NH₄¹⁰⁺ as a regular pentagon: a lower bound from the local energy of a combination of Slater functions

An electron moves around these fixed nuclei, with positions (x, y, z) in bohr:
  1: charge 7 at (0.003, 0, 0)
  2: charge 1 at (−0.138, 0.194, 0)
  3: charge 1 at (−0.366, 0.12, 0)
  4: charge 1 at (−0.366, −0.12, 0)
  5: charge 1 at (−0.138, −0.194, 0)
E is the ground-state energy. In atomic units, without the constant repulsion between the nuclei, H = −∇²/2 + V, where V is the sum over the nuclei of −(charge)/(distance from the nucleus). Write Δ for ∇².
A variational calculation with many Gaussians gives E ≈ −37.621 (computed). The task is to prove a lower bound without a basis set.

Terms that are alike share a coefficient, and are written as sums:
  Σ is over all the nuclei
  Σ_A is over nucleus 1
  Σ_B is over nuclei 2 and 5
  Σ_C is over nuclei 3 and 4
  Σ_K is over the pairs (1, 2) and (1, 5), 0.24 apart
  Σ_L is over the pairs (2, 3) and (5, 4), 0.24 apart
  Σ_M is over the pair (3, 4), 0.24 apart
Inside a sum, a is the electron's distance from the first nucleus and b from the second. So |∇a| = 1 and Δa = 2/a, and c = ∇a·∇b is the cosine of the angle between the directions to the two nuclei. Also r² = x² + y² + z².

For a positive function P, which may have cusps but no kink across a surface, the local energy of φ = P is
  W = Hφ/φ = V − ΔP/(2P).
For any state ψ, integration by parts gives ⟨ψ|H − W|ψ⟩ = ∫|∇ψ − ψ∇φ/φ|²/2 ≥ 0, so E ≥ inf W (Barta's inequality). If P is a linear combination of fixed functions, W ≥ a given bound is one linear constraint on the coefficients for each point, so the best bound comes from linear programs, and needs no integrals. Only a few constraints are active. Adding a multiple of f to P changes W at the rate ((V − W)f − Δf/2)/P. The sum of these rates, weighted by the active constraints' Lagrange multipliers, is the rate at which the best bound starts to change, so it gives the coefficient's sign. The exception is an f that outgrows P far away, as a negative coefficient would then make P negative. Limits are for ε → 0⁺. Where W diverges, the constraint is that its leading coefficient is not negative, and the rates are those of that coefficient. The rates use the printed coefficients. Multipliers and optimized values are only computed. The multipliers add up to 1, apart from those where W diverges, and negligible ones are left out. “Proved” means that P > 0 and W ≥ the bound were verified for all configurations by interval arithmetic on boxes, with 1/r as a coordinate far away, and with each pole bounded through its coefficient. Proved bounds are rounded down, and the gaps and their percentages come from the bounds and E as printed.

Far away, W tends to −k²/2 if P falls off as exp(−kr), so the bound can only approach E if k ≤ √(−2E) ≈ 8.67. Start with equal orbitals on all the nuclei, P = Σ(exp(−8.2a)). At a nucleus, W has a pole with coefficient 8.2/P minus the charge. For one nucleus of each kind:
  nucleus 1: P ≈ 1.363, coefficient −0.984
  nucleus 2: P ≈ 1.363, coefficient 5.016
  nucleus 3: P ≈ 1.363, coefficient 5.016
A negative pole leaves W unbounded below, so this gives no bound.

Each new term comes from a scan of simple ones, with exponents and constants sized from the variational calculation. Every candidate in turn is added, with all the coefficients roughly optimized, and is set aside if that fails or makes them very large. One of the rest is picked by how close its bound comes to the computed E, with a penalty for a long formula. The other candidates shown are sampled afterwards, favouring those that gain, but leaving out any that beat it or nearly tie. Pairs of the candidates shown are tried too, though some may be skipped. A pair is kept only if it looks clearly better than those tried that include the term picked and have no tiny coefficient. The search also tries dropping a term that it added earlier. These tries are reported only when they are adopted.

Round 1. About 110 candidates are tried for a term βf, including these:
  f = Σ_K((b − a) exp(−8.2b)), Δf = Σ_K((−2/a + 2/b − 16.4(b − a)/b + 16.4(c − 1) + 67.24(b − a)) exp(−8.2b)).
  f = Σ_M((a² − b²) exp(−15a) + (b² − a²) exp(−15b)), Δf = Σ_M((−90a + 30b²/a + 225a² − 225b² + 60bc) exp(−15a) + (30a²/b − 90b − 225a² + 60ac + 225b²) exp(−15b)).
  f = Σ_K(exp(−8.2a − 4.1b)), Δf = Σ_K((−16.4/a − 8.2/b + 16.81(5 + 4c)) exp(−8.2a − 4.1b)).
  f = Σ_K(exp(−8.2a)/(0.5 + b)), Δf = Σ_K((−16.4/(a(0.5 + b)) + 67.24/(0.5 + b) − 2/(b(0.5 + b)²) + 16.4c/(0.5 + b)² + 2/(0.5 + b)³) exp(−8.2a)).
  f = x exp(−15√(0.03 + r²)), Δf = (225r²x/(0.03 + r²) + 15r²x/((0.03 + r²)√(0.03 + r²)) − 75x/√(0.03 + r²)) exp(−15√(0.03 + r²)).
With all the coefficients optimized again:
  f | best β | bound
  Σ_K((b − a) exp(−8.2b)) | −7.1 | −129
  Σ_M((a² − b²) exp(−15a) + (b² − a²) exp(−15b)) | no bound
  Σ_K(exp(−8.2a − 4.1b)) | 1.8 | −51
  Σ_K(exp(−8.2a)/(0.5 + b)) | 2.4 | −47
  x exp(−15√(0.03 + r²)) | no bound
Keep Σ_K(exp(−8.2a)/(0.5 + b)), so that P = Σ(exp(−8.2a)) + β Σ_K(exp(−8.2a)/(0.5 + b)).
With β = 2, E ≥ −46.7 is proved, which leaves a gap of 9.1 to the computed E.
At the optimum, the active constraint is:
  (1) (−0.21, 0, 0), 0.20 from nuclei 3 and 4: multiplier 1

Round 2. About 100 candidates are tried for a term γf, including these:
  f = Σ_K(exp(−6.56a − 1.64b)), Δf = Σ_K((−13.12/a − 3.28/b + 2.6896(17 + 8c)) exp(−6.56a − 1.64b)).
  f = Σ_L((a² − b²) exp(−30a)), Δf = Σ_L((−180a + 60b²/a + 900a² − 900b² + 120bc) exp(−30a)).
  f = Σ_K((a + b) exp(−4.1a − 4.1b)), Δf = Σ_K((2/a − 8.2(a + b)/a + 2/b − 8.2(a + b)/b − 16.4(1 + c) + 33.62(1 + c)(a + b)) exp(−4.1a − 4.1b)). It outgrows P far away, so γ ≥ 0.
  f = Σ_L((a² − b²) exp(−15a)), Δf = Σ_L((−90a + 30b²/a + 225a² − 225b² + 60bc) exp(−15a)).
  f = Σ_A(exp(−15a)), Δf = Σ_A((225 − 30/a) exp(−15a)).
With all the coefficients optimized again:
  f | rate at (1) | best γ | bound
  Σ_K(exp(−6.56a − 1.64b)) | 1.1 | 4.9 | −43.6
  Σ_L((a² − b²) exp(−30a)) | 0.016 | no gain (meaning under about 1% of what is left to gain)
  Σ_K((a + b) exp(−4.1a − 4.1b)) | 1.1 | 27 | −41.9
  Σ_L((a² − b²) exp(−15a)) | 0.20 | 7.8 | −45.3
  Σ_A(exp(−15a)) | −1.0 | −0.94 | −45.8
Keep Σ_K((a + b) exp(−4.1a − 4.1b)), so that P = Σ(exp(−8.2a)) + β Σ_K(exp(−8.2a)/(0.5 + b)) + γ Σ_K((a + b) exp(−4.1a − 4.1b)).
With γ = 30 and β = 14.3, E ≥ −42 is proved, which leaves a gap of 4.4.
At the optimum, the active constraints are:
  (1) (−0.25, 0, 0), 0.17 from nuclei 3 and 4: multiplier 0.65
  (2) (0.07, 0, 0), 0.067 from nucleus 1: multiplier 0.35

Round 3. About 100 candidates are tried for a term δf, including these:
  f = y² exp(−8.2√(0.1 + r²))/(0.1 + r²), Δf = (2/(0.1 + r²) − 57.4y²/((0.1 + r²)√(0.1 + r²)) − 14y²/(0.1 + r²)² + 67.24r²y²/(0.1 + r²)² + 41r²y²/((0.1 + r²)²√(0.1 + r²)) + 8r²y²/(0.1 + r²)³) exp(−8.2√(0.1 + r²)).
  f = r² exp(−8.2√(0.03 + r²)), Δf = (6 + 67.24r⁴/(0.03 + r²) + 8.2r⁴/((0.03 + r²)√(0.03 + r²)) − 57.4r²/√(0.03 + r²)) exp(−8.2√(0.03 + r²)). It outgrows P far away, so δ ≥ 0.
  f = Σ_C(exp(−30a)), Δf = Σ_C((900 − 60/a) exp(−30a)).
  f = Σ_C(exp(−15a)), Δf = Σ_C((225 − 30/a) exp(−15a)).
  f = x² exp(−8.2√(0.1 + r²))/(0.1 + r²), Δf = (2/(0.1 + r²) − 57.4x²/((0.1 + r²)√(0.1 + r²)) − 14x²/(0.1 + r²)² + 67.24r²x²/(0.1 + r²)² + 41r²x²/((0.1 + r²)²√(0.1 + r²)) + 8r²x²/(0.1 + r²)³) exp(−8.2√(0.1 + r²)).
With all the coefficients optimized again:
  f | rates at (1), (2) | weighted sum | best δ | bound
  y² exp(−8.2√(0.1 + r²))/(0.1 + r²) | −0.023, −0.025 | −0.024 | −46 | −40.7
  r² exp(−8.2√(0.03 + r²)) | 0.0041, −0.021 | −0.0047 | no gain
  Σ_C(exp(−30a)) | −0.37, −0.000044 | −0.24 | no gain
  Σ_C(exp(−15a)) | −0.48, −0.013 | −0.32 | −0.27 | −41.8
  x² exp(−8.2√(0.1 + r²))/(0.1 + r²) | 0.070, −0.016 | 0.040 | 34 | −40.8
Keep y² exp(−8.2√(0.1 + r²))/(0.1 + r²), so that P = Σ(exp(−8.2a)) + β Σ_K(exp(−8.2a)/(0.5 + b)) + γ Σ_K((a + b) exp(−4.1a − 4.1b)) + δy² exp(−8.2√(0.1 + r²))/(0.1 + r²).
With δ = −50, γ = 30 and β = 14.1, E ≥ −40.9 is proved, which leaves a gap of 3.3.
At the optimum, the active constraints are:
  (1) (−0.26, 0, 0), 0.16 from nuclei 3 and 4: multiplier 0.47
  (2) (0.06, 0, 0), 0.057 from nucleus 1: multiplier 0.29
  (3) (0.06, 0.19, 0), 0.20 from nuclei 1 and 2: multiplier 0.24

Round 4. So far k = 8.2. Try other values in P = Σ(exp(−ka)) + β Σ_K(exp(−ka)/(0.5 + b)) + γ Σ_K((a + b) exp(−0.5ka − 0.5kb)) + δy² exp(−k√(0.1 + r²))/(0.1 + r²), optimizing the coefficients for each:
  k = 6.2: no bound
  k = 6.9: no bound
  k = 7.5: −42.0
  k = 8.1: −40.8
  k = 8.2: −40.7
  k = 8.6: −40.5
Keep k = 8.6, so that P = Σ(exp(−8.6a)) + β Σ_K(exp(−8.6a)/(0.5 + b)) + γ Σ_K((a + b) exp(−4.3a − 4.3b)) + δy² exp(−8.6√(0.1 + r²))/(0.1 + r²).
With δ = −50, γ = 40 and β = 14.1, E ≥ −40.6 is proved, which leaves a gap of 3.0.
At the optimum, the active constraints are:
  (1) (0.05, 0.14, 0), 0.15 from nucleus 1: multiplier 0.41
  (2) (−0.28, 0, 0), 0.15 from nuclei 3 and 4: multiplier 0.31
  (3) (0.08, 0, 0), 0.077 from nucleus 1: multiplier 0.28

Round 5. About 100 candidates are tried for a term ηf, including these:
  f = Σ_C(exp(−8.6a)/(0.2 + a)), Δf = Σ_C((−17.2/(a(0.2 + a)) + 73.96/(0.2 + a) − 2/(a(0.2 + a)²) + 17.2/(0.2 + a)² + 2/(0.2 + a)³) exp(−8.6a)).
  f = Σ_C(a exp(−8.6a)), Δf = Σ_C((2/a − 34.4 + 73.96a) exp(−8.6a)).
  f = Σ_A(a exp(−8.6a)), Δf = Σ_A((2/a − 34.4 + 73.96a) exp(−8.6a)).
  f = Σ_M(exp(−6.88a − 1.72b) + exp(−1.72a − 6.88b)), Δf = Σ_M((−13.76/a − 3.44/b + 2.9584(17 + 8c)) exp(−6.88a − 1.72b) + (−3.44/a − 13.76/b + 2.9584(17 + 8c)) exp(−1.72a − 6.88b)).
  f = z² exp(−15√(0.03 + r²)), Δf = (2 + 225r²z²/(0.03 + r²) + 15r²z²/((0.03 + r²)√(0.03 + r²)) − 105z²/√(0.03 + r²)) exp(−15√(0.03 + r²)).
  f = Σ_C(exp(−15a)).
  f = Σ_C(exp(−8.6a)/(0.5 + a)), Δf = Σ_C((−17.2/(a(0.5 + a)) + 73.96/(0.5 + a) − 2/(a(0.5 + a)²) + 17.2/(0.5 + a)² + 2/(0.5 + a)³) exp(−8.6a)).
With all the coefficients optimized again:
  f | rates at (1), (2), (3) | weighted sum | best η | bound
  Σ_C(exp(−8.6a)/(0.2 + a)) | −0.21, 0.31, −0.21 | −0.049 | no gain
  Σ_C(a exp(−8.6a)) | −0.027, 0.26, −0.046 | 0.057 | 2.7 | −40.37
  Σ_A(a exp(−8.6a)) | 0.038, 0.015, −0.069 | 0.00091 | no gain
  Σ_M(exp(−6.88a − 1.72b) + exp(−1.72a − 6.88b)) | −0.093, 2.0, −0.12 | 0.55 | 1.1 | −40.26
  z² exp(−15√(0.03 + r²)) | −0.0021, −0.00083, −0.0023 | −0.0018 | −310 | −40.03
  Σ_C(exp(−15a)) | −0.016, −0.43, −0.011 | −0.14 | −0.27 | −40.43
  Σ_C(exp(−8.6a)/(0.5 + a)) | −0.13, 1.0, −0.14 | 0.22 | 0.54 | −40.41
Keep z² exp(−15√(0.03 + r²)), so that P = Σ(exp(−8.6a)) + β Σ_K(exp(−8.6a)/(0.5 + b)) + γ Σ_K((a + b) exp(−4.3a − 4.3b)) + δy² exp(−8.6√(0.1 + r²))/(0.1 + r²) + ηz² exp(−15√(0.03 + r²)).
With η = −300, δ = −60, γ = 43 and β = 14.6, E ≥ −40.1 is proved, which leaves a gap of 2.5.
At the optimum, the active constraints are:
  (1) (0.03, 0, 0.1), 0.10 from nucleus 1: multiplier 0.45
  (2) (0.04, 0.16, 0), 0.16 from nucleus 1: multiplier 0.37
  (3) (−0.29, 0.04, 0), 0.11 from nucleus 3: multiplier 0.18

Round 6. About 100 candidates are tried for a term ζf, including these:
  f = y² exp(−8.6√(0.03 + r²))/(0.03 + r²), Δf = (2/(0.03 + r²) − 60.2y²/((0.03 + r²)√(0.03 + r²)) − 14y²/(0.03 + r²)² + 73.96r²y²/(0.03 + r²)² + 43r²y²/((0.03 + r²)²√(0.03 + r²)) + 8r²y²/(0.03 + r²)³) exp(−8.6√(0.03 + r²)).
  f = Σ_A(exp(−8.6a)/(0.2 + a)), Δf = Σ_A((−17.2/(a(0.2 + a)) + 73.96/(0.2 + a) − 2/(a(0.2 + a)²) + 17.2/(0.2 + a)² + 2/(0.2 + a)³) exp(−8.6a)).
  f = Σ_K(ab exp(−7.5a − 7.5b)), Δf = Σ_K((2a/b + 2b/a − 15a(2 + c) − 15b(2 + c) + 2c + 112.5ab(1 + c)) exp(−7.5a − 7.5b)).
  f = Σ_M((a + b)² exp(−4.3a − 4.3b)), Δf = Σ_M((4(a + b)/a − 8.6(a + b)²/a + 4(a + b)/b − 8.6(a + b)²/b + 4(1 + c) − 34.4(1 + c)(a + b) + 36.98(1 + c)(a + b)²) exp(−4.3a − 4.3b)). It outgrows P far away, so ζ ≥ 0.
  f = exp(−8.6√(0.03 + r²)), Δf = (73.96r²/(0.03 + r²) + 8.6r²/((0.03 + r²)√(0.03 + r²)) − 25.8/√(0.03 + r²)) exp(−8.6√(0.03 + r²)).
  f = Σ_L((b² − a²) exp(−15b)), Δf = Σ_L((30a²/b − 90b − 225a² + 60ac + 225b²) exp(−15b)).
With all the coefficients optimized again:
  f | rates at (1), (2), (3) | weighted sum | best ζ | bound
  y² exp(−8.6√(0.03 + r²))/(0.03 + r²) | −0.19, 0.39, −0.051 | 0.050 | no gain
  Σ_A(exp(−8.6a)/(0.2 + a)) | −0.051, −0.64, −0.54 | −0.36 | −0.27 | −39.96
  Σ_K(ab exp(−7.5a − 7.5b)) | 0.00020, 0.0058, 0.0037 | 0.0029 | 150 | −39.68
  Σ_M((a + b)² exp(−4.3a − 4.3b)) | −0.027, −0.011, −0.098 | −0.034 | no gain
  exp(−8.6√(0.03 + r²)) | 0.069, 0.11, −0.034 | 0.066 | 3.2 | −39.88
  Σ_L((b² − a²) exp(−15b)) | −0.00099, −0.00093, 0.077 | 0.013 | 3.8 | −39.99
Keep Σ_K(ab exp(−7.5a − 7.5b)), so that P = Σ(exp(−8.6a)) + β Σ_K(exp(−8.6a)/(0.5 + b)) + γ Σ_K((a + b) exp(−4.3a − 4.3b)) + δy² exp(−8.6√(0.1 + r²))/(0.1 + r²) + ηz² exp(−15√(0.03 + r²)) + ζ Σ_K(ab exp(−7.5a − 7.5b)).
With ζ = 150, η = −200, δ = −30, γ = 18 and β = 8.4, E ≥ −39.8 is proved, which leaves a gap of 2.2.
At the optimum, the active constraints are:
  (1) (−0.28, 0, 0), 0.15 from nuclei 3 and 4: multiplier 0.34
  (2) (0.03, 0, 0.13), 0.13 from nucleus 1: multiplier 0.27
  (3) (0.14, 0.24, 0), 0.28 from nuclei 1 and 2: multiplier 0.21
  (4) (0.05, 0, 0), 0.047 from nucleus 1: multiplier 0.18

Round 7. About 100 candidates are tried for a term κf, including these:
  f = Σ_A(a² exp(−8.6a)), Δf = Σ_A((6 − 51.6a + 73.96a²) exp(−8.6a)). It outgrows P far away, so κ ≥ 0.
  f = Σ_M((a − b) exp(−8.6a) + (b − a) exp(−8.6b)), Δf = Σ_M((2/a − 17.2(a − b)/a − 2/b + 17.2(c − 1) + 73.96(a − b)) exp(−8.6a) + (−2/a + 2/b − 17.2(b − a)/b + 17.2(c − 1) + 73.96(b − a)) exp(−8.6b)).
  f = r² exp(−8.6√(0.03 + r²)), Δf = (6 + 73.96r⁴/(0.03 + r²) + 8.6r⁴/((0.03 + r²)√(0.03 + r²)) − 60.2r²/√(0.03 + r²)) exp(−8.6√(0.03 + r²)). It outgrows P far away, so κ ≥ 0.
  f = Σ_A(a exp(−8.6a)).
  f = Σ_B(a exp(−15a)), Δf = Σ_B((2/a − 60 + 225a) exp(−15a)).
  f = Σ_K(exp(−7.5a − 7.5b)), Δf = Σ_K((−15/a − 15/b + 112.5(1 + c)) exp(−7.5a − 7.5b)).
  f = Σ_M(b exp(−8.6a) + a exp(−8.6b)), Δf = Σ_M((2/b − 17.2b/a + 73.96b − 17.2c) exp(−8.6a) + (2/a − 17.2a/b + 73.96a − 17.2c) exp(−8.6b)).
With all the coefficients optimized again:
  f | rates at (1), (2), (3), (4) | weighted sum | best κ | bound
  Σ_A(a² exp(−8.6a)) | 0.013, −0.021, 0.048, −0.076 | −0.0049 | no gain
  Σ_M((a − b) exp(−8.6a) + (b − a) exp(−8.6b)) | 1.2, 0.0062, 0.0051, 0.0034 | 0.41 | 1.7 | −39.44
  r² exp(−8.6√(0.03 + r²)) | 0.0088, −0.020, 0.031, −0.033 | −0.0018 | no gain
  Σ_A(a exp(−8.6a)) | 0.021, 0.047, 0.13, −0.41 | −0.027 | −2.5 | −39.65
  Σ_B(a exp(−15a)) | −0.029, −0.034, −0.020, −0.068 | −0.035 | −8.0 | −39.41
  Σ_K(exp(−7.5a − 7.5b)) | −0.29, −0.25, −0.20, −0.29 | −0.26 | −1.1 | −39.45
  Σ_M(b exp(−8.6a) + a exp(−8.6b)) | −0.79, −0.062, −0.015, −0.14 | −0.31 | −2.0 | −39.36
Keep Σ_M(b exp(−8.6a) + a exp(−8.6b)), so that P = Σ(exp(−8.6a)) + β Σ_K(exp(−8.6a)/(0.5 + b)) + γ Σ_K((a + b) exp(−4.3a − 4.3b)) + δy² exp(−8.6√(0.1 + r²))/(0.1 + r²) + ηz² exp(−15√(0.03 + r²)) + ζ Σ_K(ab exp(−7.5a − 7.5b)) + κ Σ_M(b exp(−8.6a) + a exp(−8.6b)).
With κ = −1.9, ζ = 160, η = −130, δ = −25, γ = 17.6 and β = 8.8, E ≥ −39.41 is proved, which leaves a gap of 1.8.

Round 8. About 100 candidates are tried for a term νf, including these:
  f = Σ_C(a exp(−8.6a)).
  f = Σ_K(exp(−4.3a − 4.3b)/(a + b)), Δf = Σ_K((−8.6/(a(a + b)) − 8.6/(b(a + b)) + 36.98(1 + c)/(a + b) − 2/(a(a + b)²) − 2/(b(a + b)²) + 17.2(1 + c)/(a + b)² + 4(1 + c)/(a + b)³) exp(−4.3a − 4.3b)).
  f = Σ_K(exp(−8.6a − 4.3b)), Δf = Σ_K((−17.2/a − 8.6/b + 18.49(5 + 4c)) exp(−8.6a − 4.3b)).
  f = Σ_B(exp(−8.6a)/(0.2 + a)), Δf = Σ_B((−17.2/(a(0.2 + a)) + 73.96/(0.2 + a) − 2/(a(0.2 + a)²) + 17.2/(0.2 + a)² + 2/(0.2 + a)³) exp(−8.6a)).
With all the coefficients optimized again:
  f | best ν | bound
  Σ_C(a exp(−8.6a)) | no gain
  Σ_K(exp(−4.3a − 4.3b)/(a + b)) | −0.097 | −39.21
  Σ_K(exp(−8.6a − 4.3b)) | −1.8 | −39.06
  Σ_B(exp(−8.6a)/(0.2 + a)) | no gain
Keep Σ_K(exp(−8.6a − 4.3b)), so that P = Σ(exp(−8.6a)) + β Σ_K(exp(−8.6a)/(0.5 + b)) + γ Σ_K((a + b) exp(−4.3a − 4.3b)) + δy² exp(−8.6√(0.1 + r²))/(0.1 + r²) + ηz² exp(−15√(0.03 + r²)) + ζ Σ_K(ab exp(−7.5a − 7.5b)) + κ Σ_M(b exp(−8.6a) + a exp(−8.6b)) + ν Σ_K(exp(−8.6a − 4.3b)).
With ν = −1.8, κ = −1.8, ζ = 130, η = −100, δ = −21, γ = 14 and β = 7.3, E ≥ −39.11 is proved, which leaves a gap of 1.5.

In all, P = Σ(exp(−8.6a)) + 7.3 Σ_K(exp(−8.6a)/(0.5 + b)) + 14 Σ_K((a + b) exp(−4.3a − 4.3b)) − 21y² exp(−8.6√(0.1 + r²))/(0.1 + r²) − 100z² exp(−15√(0.03 + r²)) + 130 Σ_K(ab exp(−7.5a − 7.5b)) − 1.8 Σ_M(b exp(−8.6a) + a exp(−8.6b)) − 1.8 Σ_K(exp(−8.6a − 4.3b))
gives E ≥ −39.11. The gap is 4.0% of the binding energy, −E.